Weighted clusters for the spin-1 Heisenberg model in a field on the hyperhoneycomb lattice, J = (1, 1), h = 1.2

Spins 1 sit on the infinite hyperhoneycomb lattice (the three-coordinated net (10,3)-b). Its 3D cell has four sites (A1 to A4), and A2(0,1,0) is A2 shifted by (0,1,0) cells. Each cell's six bonds form two symmetry classes:
class 1, J₁ = 1: A1–A4, A2–A3 (making dimers)
class 2, J₂ = 1: A1–A2, A1–A2(0,1,0), A3–A4(0,0,−1), A3–A4(1,0,−1) (making chains)
H = Σ J Sᵢ·Sⱼ − h Σ Sᶻᵢ counts each bond once, with h = 1.2 and ħ = 1. Bound the ground-state energy per site, e.

Bounds are rounded outwards (lower ones down, upper ones up), and a tiny safety margin can shift even round values. Unless stated otherwise, gaps and percentages come from the printed numbers.

Let c₁, c₂ be the means of ⟨S·S⟩ over each class and m that of ⟨Sᶻ⟩ over the sites. Then e = 0.5 c₁ + c₂ − 1.2 m. Let each bond take the field 0.4 |J| from each end. One bond has S·S = −2, −1, 1 at total spin 0, 1, 2, and its lowest levels there are −2, −1.4, 0.2. Term by term, e ≥ −(3/2) × 2 = −3.0000.

Any state bounds e from above. These repeat a unit along the given cell vectors, perhaps with commuting or disjoint gates on top, so that interval arithmetic can evaluate them on the infinite lattice.
optimized unit | repeated by | e ≤
four unentangled spins | (1,0,0) (0,1,0) (0,0,1) | −1.62 + 10⁻⁶
four spins with 6 commuting gates exp(−iθSᶻSᶻ), one a bond, in local axes | (1,0,0) (0,1,0) (0,0,1) | −1.8679
two 10-site and one 4-site cluster | (2,1,−1) (1,0,1) (0,2,0) | −1.8001
two 10-site and one 4-site cluster joined by two 3-site and nine 2-site gates | (2,1,−1) (1,0,1) (0,2,0) | −1.8992

For Anderson's cluster bound, spread one cell's total couplings, 2 for c₁, 4 for c₂ and −4.8 for m, over the matching terms in a cluster, to make an operator W. Averaged over its symmetry copies, ⟨W⟩ = 4e in the ground state, so e ≥ λ/4 for its lowest eigenvalue λ. The weights can be tuned, and other terms added with weights that cancel over equivalent places, since neither changes that average. These are five of 17 clusters tried with tuned weights, each the best trade-off of bound and simplicity in its size range, except IV, picked as a weaker contrast:
I, A1 with its three neighbours: A1, A4, A2, A2(0,1,0)
II, a class-2 bond with three of its four neighbours: A1, A2, A3, A4, A1(0,−1,0)
III, a class-2 bond with its four neighbours and one further site: A1, A2, A3, A4, A1(0,−1,0), A2(0,1,0), A3(0,1,0)
IV, A1 with two of its three neighbours and four further sites: A1, A2, A2(0,1,0), A1(0,1,0), A1(0,−1,0), A4(0,1,0), A4(0,−1,0)
V, A1 with its three neighbours and four further sites: A1, A4, A2, A2(0,1,0), A3, A3(0,1,0), A1(0,1,0), A1(0,−1,0)

The table has certified lower bounds on e, with the number of free weights in brackets. The gap is from a row's best bound to the best trial state's energy, relative to that energy's magnitude, 1.8992.
cluster | sites | bonds by class | equal weights | tuned weights | added one- and two-site terms | added three-site terms | gap | seconds
I | 4 | 1+2 | −2.6001 | −2.0984 (2) | −2.0841 (6) | none free | 9.7% | 0.5
II | 5 | 2+2 | −2.3760 | −2.0935 (6) | −2.0695 (34) | −2.0501 (84) | 7.9% | 2
III | 7 | 3+3 | −2.2913 | −2.0553 (10) | −2.0145 (82) | not run | 6.1% | 6
IV | 7 | 2+4 | −2.3301 | −2.2320 (4) | −2.2164 (20) | −2.2133 (48) | 17% | 5
V | 8 | 3+4 | −2.3108 | −2.0263 (6) | −1.9999 (44) | not run | 5.3% | 8
On V, tuned weights close 69% of the gap from −2.3108 and added one- and two-site terms 6.4%. The 5 sites of II beat the 7 of IV by 0.1632.

Number the sites of V from 1 to 8. Each row's terms share its weight evenly.
for | terms | equal weight | mean in a ground state of that W | tuned weight
c₁ | 1–2 | 2/3 | −0.898 | 0.84
c₁ | 3–5, 4–6 | 4/3 | −1.178 | 1.16
c₂ | 1–3, 1–4 | 2 | −1.181 | 2.87
c₂ | 3–8, 4–7 | 2 | −1.456 | 1.13
m | 1 | −0.6 | 0.505 | −1.57
m | 2 | −0.6 | 0.300 | −0.34
m | 3, 4 | −1.2 | −0.532 | −2.09
m | 5, 6 | −1.2 | 0.874 | −0.41
m | 7, 8 | −1.2 | 0.756 | −0.39
Equal weights let m be −0.532 on site 3 but 0.874 on the equivalent site 5. Tuning gives these two terms the weights −1.0 and −0.21, and both means become 0.142 in a mixture of the tuned W's lowest states. For total Sᶻ = 0, 1, 2, 3, 4, W's lowest levels are −8.0540, −8.1047, −8.1061, −7.9609, −7.5766, and no other sector goes below the least of them. With these rounded weights, interval Cholesky factorization proves W ≥ −8.1062, so e ≥ −2.0266. The table's −2.0263 comes from a separate certificate, with the weights tuned to seven decimals.

That optimum still tells apart operators that the lattice makes equivalent. Added terms equalize the sets (a), (b) and (c) in turn, each the best of up to four tried, using eight of the 38 further free weights.
set | added terms | mean just before its turn | weight
(a) | SˣSˣ + SʸSʸ on 1–5, 1–6 | 0.799 | −1.03
(a) | SˣSˣ + SʸSʸ on 2–3, 2–4 | 0.809 | 0.47
(a) | SˣSˣ + SʸSʸ on 5–8, 6–7 | 0.994 | 0.56
(b) | Sᶻ₁Sᶻ₅, Sᶻ₁Sᶻ₆ | 0.103 | −0.92
(b) | Sᶻ₂Sᶻ₃, Sᶻ₂Sᶻ₄ | 0.152 | 0.56
(b) | Sᶻ₆Sᶻ₇, Sᶻ₅Sᶻ₈ | 0.169 | 0.36
(c) | (Sᶻ₁)² | 0.597 | 0.18
(c) | (Sᶻ₂)² | 0.546 | −0.08
(c) | (Sᶻ₃)², (Sᶻ₄)² | 0.602 | 0.22
(c) | (Sᶻ₅)², (Sᶻ₆)² | 0.524 | −0.27
(c) | (Sᶻ₇)², (Sᶻ₈)² | 0.542 | −0.05
The nine earlier weights are now 1.01, 0.99, 2.93, 1.07, −1.7, −0.42, −2.09, −0.28, −0.31. With this rounding, W ≥ −8.0143, so e ≥ −2.0036, a gain of 0.023. With unrounded weights, the three steps bring 53%, 32% and 15% of the gain. The table's −1.9999 comes from a separate certificate, with all 44 free weights tuned to seven decimals.

The best lower bound is the table's entry for V with added one- and two-site terms, whose certificate isn't printed. So −1.9999 ≤ e ≤ −1.8992, which is 0.2792 to 0.3799 below the unentangled state's −1.62. Diagonalizing 8 sites with periods (1,1,0) (1,0,−1) (1,−1,0) gives an uncertified −1.9996.
uncertified mean | optimum of cluster V | best trial state | difference × coefficient in e
c₁ | −1.2469 | −1.1149 | 0.0660
c₂ | −1.2107 | −1.1500 | 0.0607
m | 0.1381 | 0.1598 | −0.0260
The last column adds up to 0.1007, which is cluster V's gap.

Retuning cluster III, without added terms, at other values of h gives these bounds, beside its uncertified means:
h | e ≥ | c₁ | c₂ | m
0.45 | −1.9852 | −1.28 | −1.32 | 0.05
0.7 | −2.0004 | −1.28 | −1.31 | 0.08
0.95 | −2.0234 | −1.26 | −1.29 | 0.11
1.45 | −2.0920 | −1.22 | −1.25 | 0.16
1.7 | −2.1382 | −1.18 | −1.20 | 0.21
2.2 | −2.2639 | −1.08 | −1.09 | 0.29
Used as a trial state at another h, the original ground state has energy e + (−m)(h − 1.2), which can't be below that row's bound. Since e ≤ −1.8992, h = 2.2 gives m ≤ (−2.2639 + 1.8992)/(−1) ≤ 0.365 and h = 0.45 gives m ≥ (−1.9852 + 1.8992)/0.75 ≥ −0.115.